Is there a gap in a weighted Motzkin chain?

Each site of an infinite chain has the states |0⟩, |u⟩, |d⟩, and H = Σhᵢ, where hᵢ acts on 2 consecutive sites as P₁ + P₂ + P₃ + P₄, with orthogonal projectors on
P₁: |0u⟩ − 3|u0⟩
P₂: 2|d0⟩ − |0d⟩
P₃: |00⟩ − 2|ud⟩
P₄: |du⟩
Bound Δ, the infimum of the positive spectrum over all finite defects and domain walls between zero-energy states.

All bounds are rounded outwards (lower ones down, upper ones up). The percentage width comes from the printed bounds, as does the percentage after “at least”, which is rounded down.

The moves conserve the count N(u) − N(d). Up to period 3, the repeating patterns on which no term acts are u and d.

Upper bounds. H maps a finite defect in such patterns only to other shapes and positions of it, and any positive level among these is at least Δ (z is the Bloch phase per step, tried at ±1). A search of hundreds of defects for low levels gave these examples:
- …uuu 0 uuu… only hops, in steps of 1. On it 10H = 10 − 3z − 3z⁻¹. At z = 1 this is 2/5.
- …ddd 0 ddd… only hops, in steps of 1. On it 5H = 5 − 2z − 2z⁻¹. At z = 1 this is 1/5.

On 3 sites, h₁+h₂ splits the strings on which it acts into connected classes:
000 0ud u0d ud0: [[4,−4,0,−4], [−4,9,−3,0], [0,−3,11,−4], [−4,0,−4,16]]/10, characteristic polynomial 50x⁴ − 200x³ + 253x² − 106x + 4, eigenvalues 0.0418, 0.852, 1.15, 1.96
00u 0u0 u00 uud udu: [[3,−3,0,0,−4], [−3,10,−3,0,0], [0,−3,11,−4,0], [0,0,−4,8,0], [−4,0,0,0,18]]/10, characteristic polynomial (x − 1)(2500x⁴ − 10000x³ + 12275x² − 4550x + 324), eigenvalues 0.0927, 0.484, 1, 1.52, …
00d 0d0 udd d00 dud: [[2,−2,−2,0,0], [−2,5,0,−2,0], [−2,0,4,0,0], [0,−2,0,5,−2], [0,0,0,−2,9]]/5, characteristic polynomial (x − 1)(625x⁴ − 2500x³ + 3025x² − 1050x + 4), eigenvalues 0.00385, 0.591, 1, 1.41, …
0uu u0u uu0: [[1,−3,0], [−3,10,−3], [0,−3,9]]/10, eigenvalues 0, 7/10, 13/10
0du d0u du0: [[12,−4,0], [−4,9,−3], [0,−3,19]]/10, characteristic polynomial (x − 2)(50x² − 100x + 41), eigenvalues (10 − 3√2)/10, (10 + 3√2)/10, 2
0dd d0d dd0: [[1,−2,0], [−2,5,−2], [0,−2,4]]/5, eigenvalues 0, 3/5, 7/5
duu (and 1 more with this spectrum): 1

A short certificate, checked exactly, is M = 0.09{h₁,h₂} + 0.5{h₂,h₃} + 0.41{h₃,h₄} + 0.2{h₁,h₃} + 0.8{h₂,h₄} + {h₁,h₄} + ΣᵢΣ_P aᵢ(P) Pᵢ ≥ 0, where h = ΣP:
projector | a₁, a₂, a₃, a₄ | 1 − Σa
P₁ | 0.05, 0.3, 0.4, 0.08 | 0.17
P₂ | 0.03, 0.25, 0.4, 0.15 | 0.17
P₃ | 0.2, 0.3, 0.22, 0.11 | 0.17
P₄ | 0.05, 0.15, 0.46, 0.17 | 0.17
The anticommutators have total weight 1 at each distance up to 3, as in H², and farther terms commute and have products ≥ 0. So the translates of M add up to at most H² − 0.17H, and Δ ≥ 0.17.

Lower bounds. Let εₘ be the least nonzero level of m consecutive terms with open ends. Terms more than 1 apart commute, so their products are ≥ 0, and ‖h‖ ≤ 1. Squaring the block and adding its translates, as Knabe did, then gives Δ ≥ (mεₘ − 1)/(m − 1), which no length below makes positive. More flexibly, a semidefinite program makes Σᵢⱼhᵢhⱼ/(m − |i − j|) − γΣhᵢ/m + Y⊗1 − 1⊗Y ≥ 0 on the block, where Y acts on the excited states of m − 1 terms, within each class of strings that they connect. Over all translates Y cancels and only distant products are missing, so H² ≥ γH and Δ ≥ γ.
m | largest matrix | εₘ ≥ | in the class of | unknowns in Y | γ | seconds
2 | 5 | 0.00385 | 00d | 4 | fails (≈ −0.91) | 0.02
3 | 12 | 0.00391 | 00dd | 54 | 0.199999 | 0.07
4 | 30 | 0.00388 | 00ddd | – | not run | 0.02
5 | 76 | 0.00387 | 00dddd | – | not run | 0.03
6 | 196 | 0.00387 | 00ddddd | – | not run | 0.2

What mattered at m = 3. Each version of that inequality is limited by a worst block state (uncertified), whose products at distance 0, 1, … add up to about the best γ, in units of its energy. With Y = 0 it has 47, 50, 3% of its energy on successive terms, whereas Y forces equal shares.
version | % of its energy in the leading parts of h | products by distance | γ
Y = 0 | P₃: 49, P₄: 39, P₂: 12 | 1.000, −1.496, 0.009 | none
no products beyond distance 1 | P₂: 63, P₃: 17, P₄: 14, P₁: 6 | 1.000, −0.869 | 0.131
full | P₂: 100 | 1.000, −0.800, ≈0 | 0.199999

So 0.199999 ≤ Δ ≤ 1/5, a width of under 0.001% of the upper bound. The level ε₆ ≤ 0.00388, with 47, 50, 3, <1, ≈0, ≈0% of its energy on successive terms, lies at least 98% below Δ: the ends put it inside the bulk gap.